The π–π dispersion coefficient between tropone and aniline

Tropone, C₇H₆O, is the planar ring C(O)–CH–CH–CH–CH–CH–CH, numbered 1 to 7 in that order, with O8 on C1. The ring atoms lie on a circle in the yz plane, with z pointing from its centre to C1 and numbers increasing from +z towards +y, and outside bonds are radial. Its bonds, and their symmetric copies, are C1–C2 = 1.47, C2–C3 = 1.37, C3–C4 = 1.43, C4–C5 = 1.37, C1–O8 = 1.24 and C–H = 1.09 Å. It is described by 8 π electrons (48 more are frozen) in 8 orbitals: π₁² π₂² π₃² π₄² of Hartree–Fock (RHF) in cc-pVDZ, and the 4 virtual π combinations closest to the STO-3G space.

Aniline, C₆H₇N, is the planar ring C(NH₂)–CH–CH–CH–CH–CH, numbered 1 to 6 in that order, with N7 on C1. The ring atoms lie on a circle in the yz plane, with z pointing from its centre to C1 and numbers increasing from +z towards +y, and outside bonds are radial (120° angles within substituents). Its bonds, and their symmetric copies, are C1–C2 = 1.41, C2–C3 = 1.39, C3–C4 = 1.40, C1–N7 = 1.38, N–H = 1.01 and C–H = 1.09 Å. It is described by 8 π electrons (42 more are frozen) in 7 orbitals: π₁² π₂² π₃² π₄² of Hartree–Fock (RHF) in cc-pVDZ, and the 3 virtual π combinations closest to the STO-3G space.

Each is in the lowest totally symmetric singlet state of its Coulomb Hamiltonian, whose rounded integrals define a finite-basis problem. Let s and ω be the squared transition dipoles along an axis i and the excitation energies of tropone, s′ and ω′ those of aniline along j, and X_ij = Σss′/(ω + ω′). Bound the dispersion energy −C₆/R⁶ in atomic units from moments of the two spectra. Bounds are rounded outwards. Widths are taken from the printed bounds; other table entries, intermediate steps and diagnostics use unrounded values.

As exceptions, the intervals for C₆, the geometric mean and Tang's rule come from other printed intervals. So does any percentage after “at least”, which is rounded down.

In each energy, 1/(ω + ω′) has derivatives of alternating sign. So Gauss's rule from k Lanczos steps (a₁ is the mean ω, b₁ its spread) bounds X from below, and Radau's, with one more line at the gap Δ, from above. The ground states and gaps come from untimed diagonalizations, and are then verified. Each row gives a spectrum's main excitation, its moments, and both rules as strengths at energies (π orbitals give no dipole along x):
spectrum | largest part | Δ | Σs | a₁ | b₁ | Radau, k = 1 | a₂ | Gauss, k = 2
tropone, z | 50% π₄ → π₆ | 0.249 | 7.712 | 0.3848 | 0.0890 | 2.319 at 0.2490, 5.393 at 0.4432 | 0.6794 | 7.156 at 0.3600, 0.556 at 0.7043
tropone, y | 33% π₄ → π₅ | 0.252 | 4.067 | 0.4189 | 0.0979 | 1.040 at 0.2520, 3.027 at 0.4763 | 0.6014 | 3.420 at 0.3764, 0.647 at 0.6439
aniline, z | 54% π₄ → π₆ | 0.345 | 5.863 | 0.4045 | 0.0742 | 3.572 at 0.3450, 2.291 at 0.4972 | 0.7892 | 5.666 at 0.3906, 0.197 at 0.8031
aniline, y | 43% π₄ → π₅ | 0.241 | 4.382 | 0.4331 | 0.0804 | 0.653 at 0.2410, 3.730 at 0.4667 | 0.7643 | 4.162 at 0.4146, 0.220 at 0.7828

The gaps alone give X_zz ≤ 7.712×5.863/(0.249 + 0.345) ≈ 76.2, and the means give X_zz ≥ 7.712×5.863/(0.3848 + 0.4045) ≈ 57.2. The two-line Radau spectra give X_zz ≤ 2.319×3.572/0.5940 + 2.319×2.291/0.7462 + 5.393×3.572/0.7882 + 5.393×2.291/0.9404 ≈ 58.7, and the Gauss ones X_zz ≥ 7.156×5.666/0.7506 + 7.156×0.197/1.1631 + 0.556×5.666/1.0949 + 0.556×0.197/1.5074 ≈ 58.1. Averaged over orientations, C₆ = ⅔(X_zz + X_zy + X_yz + X_yy).
k | Lanczos ms | X_zz | X_zy | X_yz | X_yy | C₆ | width/middle
1 | 3 | [57.2, 58.7] | [41.3, 42.5] | [28.95, 29.70] | [20.91, 21.50] | [98.9, 101.6] | 2.7%
2 | 5 | [58.179, 58.270] | [41.980, 42.057] | [29.466, 29.520] | [21.289, 21.332] | [100.60, 100.79] | 0.19%
3 | 7 | [58.2393, 58.2478] | [42.0314, 42.0392] | [29.5041, 29.5097] | [21.3187, 21.3233] | [100.729, 100.747] | 0.018%

From k = 2, taking only tropone to k = 3 closes 54% of the unrounded width, and taking only aniline there closes 35%.

At a fixed orientation, the pair of axes along the separation (listed first) counts four times and each transverse pair once. For example:
axes of tropone | parallel axes of aniline | C₆ | k = 3
x, y, z | x, y, z | X_yy + X_zz | [79.558, 79.572]
x, y, z | x, z, y | X_yz + X_zy | [71.535, 71.549]
x, y, z | z, x, y | X_zy | [42.0314, 42.0392]
x, y, z | y, x, z | X_zz | [58.2393, 58.2478]
z, x, y | x, y, z | X_yz | [29.5041, 29.5097]
z, x, y | x, z, y | X_yy | [21.3187, 21.3233]
z, x, y | z, x, y | X_yy + 4X_zz | [254.275, 254.315]

With up to 14 steps, the like pairs' coefficients are C in [119.38, 119.39] (tropone) and C′ in [85.111, 85.112] (aniline). Their geometric mean, [100.79, 100.81], is an upper bound by Cauchy–Schwarz, and is at least 0.042% too high. With the mean polarizabilities α in [20.667, 20.668] and α′ in [16.787, 16.788], Tang's rule 2CC′/(Cα′/α + C′α/α′) gives [100.72, 100.73], which overlaps the enclosure.